Certified bond orders and spin densities of a hexagonal bipyramid in the Hubbard model

The eight sites have one orbital each, and the 18 bonds are 1–2–…–7, 1–6, 1–7, 1–8, 2–7, 2–8, 3–7, 3–8, 4–7, 4–8, 5–7, 5–8 and 6–8. The Hamiltonian is H = −t Σ hᵢⱼ + U Σ nᵢ↑nᵢ↓, where hᵢⱼ = Σσ (c†ᵢσ cⱼσ + h.c.) hops along a bond. Here t = −1 and U = 2, so energies are in units of |t|.

Consider the lowest state of this finite lattice model with seven electrons and total spin S = Sᶻ = 1/2, or the equal mixture if there are several. We bound its expectation values of nine local operators X, such as h₁₇, Sᶻ₁, n₇↑n₇↓ and S₁·S₂. A bond's order is ⟨hᵢⱼ⟩/2.

Bounds are rounded outwards (lower ones down, upper ones up). Ratios and percentages come from the printed numbers.

The one-electron levels are −2.606, −2, −1 (twice), 0, 1 (twice) and 4.606, so seven free electrons leave an open shell, with three in the two orbitals at −1. A Lanczos vector of spin 1/2 over 3920 determinants shows that the lowest doublet has ⟨H⟩ ≤ −9.5584, against −9.1938 for the best determinant found, a correlation energy of 0.3646. So that doublet's ⟨X⟩ lies between the least and greatest values over all moments that obey its ceiling on ⟨H⟩, make ⟨A†B⟩ a positive semidefinite matrix, and have ⟨A†Z⟩ = 0 for Z = Σnᵢ − 7 and the total Sᶻ − 1/2 and S⁺. They are also invariant under the 24 permutations of the sites that preserve H. A and B run over 1, cᵢσ, nᵢ, nᵢ↑nᵢ↓, cᵢ↑cᵢ↓ and the spins Sᵢ and the families below, together with adjoints, spin-rotated images and i ↔ j.

level | added | moments | ⟨H⟩ ≥ | room under the ceiling | room/correlation energy | seconds for all X
1 | nᵢ↓cᵢ↑ on the 8 sites | 81 | −10.2389 | 0.6805 | 187% | 1.3
2 | Sᶻᵢcⱼ↑ + S⁻ᵢcⱼ↓ on the 18 bonds; Sᶻᵢcₖ↑ + S⁻ᵢcₖ↓ on the 10 pairs i, k two bonds apart | 343 | −9.6934 | 0.1350 | 37% | 11
3 | nᵢcⱼ↑ on the 18 bonds; c†c and cc on all 28 pairs (the D, Q and G conditions); c†ⱼ↓cᵢ↑cᵢ↓ on the 18 bonds | 928 | −9.6172 | 0.0588 | 16% | 110
4 | stationarity conditions, ⟨[H, A†B]⟩ = 0, true of any eigenstate, for A and B of the form cᵢ↑ or nᵢ↓cᵢ↑ | 928 | −9.6160 | 0.0576 | 16% | 100

Each end of each interval on ⟨X⟩ has its own verified certificate.

X | level 1 | level 2 | level 3 | level 4 | symmetry-averaged trial state
h₁₂ | [−1.05, −0.56] | [−0.970, −0.786] | [−0.9488, −0.8342] | [−0.9175, −0.8623] | −0.9066
h₁₇ | [−0.578, −0.384] | [−0.566, −0.475] | [−0.5552, −0.4964] | [−0.5365, −0.5206] | −0.5313
h₁₇ − h₁₂ | [−0.01, 0.65] | [0.23, 0.49] | [0.2890, 0.4440] | [0.3292, 0.3903] | 0.3753
Sᶻ₁ | [−0.019, 0.157] | [0.046, 0.102] | [0.0720, 0.0917] | [0.0734, 0.0898] | 0.0847
Sᶻ₇ | [−0.23, 0.31] | [−0.056, 0.110] | [−0.026, 0.034] | [−0.020, 0.030] | −0.004
n₁↑n₁↓ | [0.021, 0.194] | [0.103, 0.187] | [0.128, 0.181] | [0.140, 0.171] | 0.165
n₇↑n₇↓ | [0.00, 0.27] | [0.025, 0.136] | [0.0384, 0.1031] | [0.0643, 0.0880] | 0.0689
S₁·S₂ | [−0.59, 0.32] | [−0.185, −0.063] | [−0.145, −0.083] | [−0.135, −0.088] | −0.105
S₁·S₇ | [−0.24, 0.01] | [−0.073, −0.016] | [−0.0461, −0.0228] | [−0.0449, −0.0269] | −0.0295

Level 2 proves that ⟨h₁₇⟩ > ⟨h₁₂⟩. No level proves that the spin density on site 7 is negative, as in the trial state. Subtracting level 4's intervals of h₁₇ and h₁₂ would give [0.3258, 0.3969], 1.16 times as wide as bounding the difference itself. Stationarity narrows the intervals by 17% for Sᶻ₇ up to 73% for h₁₇.

A worse trial state raises the ceiling. At level 3 the interval for h₁₂ then grows like this:

ceiling raised by | room | interval | width/√room
0 | 0.0588 | [−0.9488, −0.8342] | 0.47
0.06 | 0.1188 | [−0.9686, −0.8035] | 0.48
0.2 | 0.2588 | [−0.9983, −0.7470] | 0.49
0.9 | 0.9588 | [−1.0945, −0.5383] | 0.57

From the first row to the third, the width goes as the room to the power 0.53, near the ½ expected if the least energy at fixed ⟨X⟩ is quadratic in ⟨X⟩.